Order of two Bloch levels at X in a simple cubic lattice with space group P23

A particle in the infinite continuum has H = −∇² + V, with

V = −0.6 C₁ − 0.1 C₂ + 0.1 C₃
C₁ = sin x sin y sin z
C₂ = cos 2x + cos 2y + cos 2z
C₃ = cos(2x + z) + cos(2x − z) + cyclic

Lengths are in units of a/2π and energies of (2πħ/a)²/2m, for a cube of side a. Reciprocal vectors G = (h, j, l) have integer entries, and |G|² = h² + j² + l².

At Bloch vector k = (1/2, 0, 0), sector A is even under (x, y, z) → (−x, −y, z) and (−x, y, −z). Sector B is odd under (−x, −y, z) and (−x, y, −z). Bound their lowest levels, E_A and E_B, and Δ = E_B − E_A. “+ cyclic” adds the two images, under x → y → z → x, of all the terms before it in its sum.

Bounds are rounded outwards (lower ones down, upper ones up), and each term in a sum's upper bound is rounded up. Percentages, and bounds on Δ for this V, come from the printed numbers.

Term by term V ≥ −(0.6×1 + 0.1×3 + 0.1×6) = −1.5, and subdividing the cell proves V ≥ v = −0.901.

Sector A has symmetrized waves of kinetic energy 0.25, 1.25, 1.25, …, of which eleven are needed.

function | kinetic energy t | mean square
f₁ = cos(x/2) | 0.25 | 1/2
f₂ = cos(3x/2) | 2.25 | 1/2
f₃ = sin(x/2) sin y sin z | 2.25 | 1/8
f₄ = cos(3x/2) cos z | 3.25 | 1/4
f₅ = sin(3x/2) sin y sin z | 4.25 | 1/8
f₆ = cos(x/2) cos 2y | 4.25 | 1/4
f₇ = cos(x/2) cos 2z | 4.25 | 1/4
f₈ = cos(x/2) cos y cos 2z | 5.25 | 1/8
f₉ = cos(5x/2) | 6.25 | 1/2
f₁₀ = cos(3x/2) cos 2y | 6.25 | 1/4
f₁₁ = cos(5x/2) cos z | 7.25 | 1/4

C₁f₁ = (1/2) f₃ + (1/2) f₅
C₂f₁ = (1/2) f₂ + f₆ + f₇ + (1/2) f₉
C₃f₁ = f₄ + f₆ + 2 f₈ + f₁₀ + f₁₁
Vf₁ = −0.05 f₂ − 0.3 f₃ + 0.1 f₄ − 0.3 f₅ − 0.1 f₇ + 0.2 f₈ − 0.05 f₉ + 0.1 f₁₀ + 0.1 f₁₁

So f₁ has energy θ = 0.25, and squared couplings (after normalization) w₂ = 0.05² = 0.0025, w₃ = 0.3²/4 = 0.0225, w₄ = 0.1²/2 = 0.005, w₅ = 0.3²/4 = 0.0225, w₇ = 0.1²/2 = 0.005, w₈ = 0.2²/4 = 0.01, w₉ = 0.05² = 0.0025, w₁₀ = 0.1²/2 = 0.005 and w₁₁ = 0.1²/2 = 0.005. Orthogonal to f₁, H ≥ t + v ≥ 1.25 − 0.901 = 0.349. By the Schur complement, any E below 0.349 with Σ w/(t + v − E) ≤ θ − E is a lower bound. At E = 0.211 the sum is 0.025/1.138 + 0.005/2.138 + 0.0275/3.138 + 0.01/4.138 + 0.0075/5.138 + 0.005/6.138 ≤ 0.0220 + 0.0024 + 0.0088 + 0.0025 + 0.0015 + 0.0009 = 0.0381, and θ − E = 0.039, so E_A ≥ 0.211. Temple's inequality, with variance Σw = 0.08 and the second level at least 0.349, gives 0.25 − 0.08/0.099 ≥ −0.559. V averages 0.15 in f₃, so f₁ + u f₃ has energy (0.25 − 0.15 u + 0.6 u²)/(1 + 0.25 u²), and u = 0.14 gives E_A ≤ 0.240.

Sector B starts at t = 0.25, 1.25, 1.25, …, of which eleven are needed.

function | t | mean square
g₁ = sin(x/2) | 0.25 | 1/2
g₂ = sin(3x/2) | 2.25 | 1/2
g₃ = cos(x/2) sin y sin z | 2.25 | 1/8
g₄ = sin(3x/2) cos z | 3.25 | 1/4
g₅ = cos(3x/2) sin y sin z | 4.25 | 1/8
g₆ = sin(x/2) cos 2y | 4.25 | 1/4
g₇ = sin(x/2) cos 2z | 4.25 | 1/4
g₈ = sin(x/2) cos y cos 2z | 5.25 | 1/8
g₉ = sin(5x/2) | 6.25 | 1/2
g₁₀ = sin(3x/2) cos 2y | 6.25 | 1/4
g₁₁ = sin(5x/2) cos z | 7.25 | 1/4

C₁g₁ = (1/2) g₃ − (1/2) g₅
C₂g₁ = −(1/2) g₂ + g₆ + g₇ + (1/2) g₉
C₃g₁ = −g₄ − g₆ + 2 g₈ + g₁₀ + g₁₁
Vg₁ = 0.05 g₂ − 0.3 g₃ − 0.1 g₄ + 0.3 g₅ − 0.2 g₆ − 0.1 g₇ + 0.2 g₈ − 0.05 g₉ + 0.1 g₁₀ + 0.1 g₁₁

Here θ = 0.25, and w₂ = 0.05² = 0.0025, w₃ = 0.3²/4 = 0.0225, w₄ = 0.1²/2 = 0.005, w₅ = 0.3²/4 = 0.0225, w₆ = 0.2²/2 = 0.02, w₇ = 0.1²/2 = 0.005, w₈ = 0.2²/4 = 0.01, w₉ = 0.05² = 0.0025, w₁₀ = 0.1²/2 = 0.005 and w₁₁ = 0.1²/2 = 0.005. E must stay below 1.25 − 0.901 = 0.349. At E = 0.205 the sum is 0.025/1.144 + 0.005/2.144 + 0.0475/3.144 + 0.01/4.144 + 0.0075/5.144 + 0.005/6.144 ≤ 0.0219 + 0.0024 + 0.0152 + 0.0025 + 0.0015 + 0.0009 = 0.0444, and θ − E = 0.045, so E_B ≥ 0.205. Temple's inequality, with variance Σw = 0.1, gives 0.25 − 0.1/0.099 ≥ −0.761. V averages 0.05 in g₃, so g₁ + u g₃ has energy (0.25 − 0.15 u + 0.575 u²)/(1 + 0.25 u²), and u = 0.15 gives E_B ≤ 0.240.

So far −0.035 ≤ Δ ≤ 0.029, which leaves the order open. Now let P project on a sector's n functions of least kinetic energy, listed above or not. Ritz's upper bound ignores the rest. Schur's lower bound keeps the couplings to them, but lowers V to −0.901 among them. Aronszajn's lowers W = V + 0.901 ≥ 0 to WP(PWP)⁻¹PW, and also bounds the second level, which Temple's inequality needs.

sector | n | Ritz (upper) | Schur | Aronszajn | Temple | (upper − best lower)/splitting | time
A | 1 | 0.250 | 0.212 | 0.213 | −0.559 | 761% | 5 ms
A | 3 | 0.250 | 0.212 | 0.213 | 0.160 | 761% | 5 ms
A | 8 | 0.238 | 0.224 | 0.224 | 0.185 | 288% | 5 ms
A | 19 | 0.22775 | 0.22686 | 0.22686 | 0.22191 | 18% | 7 ms
A | 45 | 0.2269772 | 0.2269674 | 0.2269674 | 0.2268443 | 0.20% | 13 ms
A | 103 | 0.22696822 | 0.22696812 | 0.22696812 | 0.22696622 | 0.0021% | 37 ms
B | 1 | 0.250 | 0.205 | 0.207 | −0.761 | 885% | 5 ms
B | 3 | 0.250 | 0.205 | 0.208 | 0.135 | 864% | 5 ms
B | 8 | 0.237 | 0.217 | 0.218 | 0.161 | 391% | 6 ms
B | 19 | 0.22291 | 0.22200 | 0.22200 | 0.21659 | 19% | 8 ms
B | 45 | 0.222126 | 0.222107 | 0.222107 | 0.221866 | 0.39% | 17 ms
B | 103 | 0.22210869 | 0.22210857 | 0.22210857 | 0.22210612 | 0.0025% | 39 ms

Hence −0.00485965 ≤ Δ ≤ −0.00485943, and B is lower. Among all the levels at this k (uncertified), E_A is band 2 and E_B is band 1.

First-order perturbation theory gives Δ = 0, missing the splitting. Second order gives 0.25 − 0.025/2 − 0.005/3 − 0.0275/4 − 0.01/5 − 0.0075/6 − 0.005/7 ≈ 0.22499 for A, which is provably too low, by about 41% of |Δ|. For B it gives 0.25 − 0.025/2 − 0.005/3 − 0.0475/4 − 0.01/5 − 0.0075/6 − 0.005/7 ≈ 0.21999, which is provably too low, by about 44% of |Δ|.

By Hellmann–Feynman, ⟨C⟩ is a level's slope in that term's amplitude. Every term has mean 0 in f₁ and g₁. The means in the converged states are uncertified, and the last column is proved.

term | mean in state A | in state B | Δ without the term
C₁ | 0.05 | 0.05 | [−0.00540, −0.00539]
C₂ | 0.04 | 0.09 | [0.000320, 0.000321]
C₃ | −0.11 | −0.16 | [−0.000001, 0.000001]

Removing C₂ reverses the order.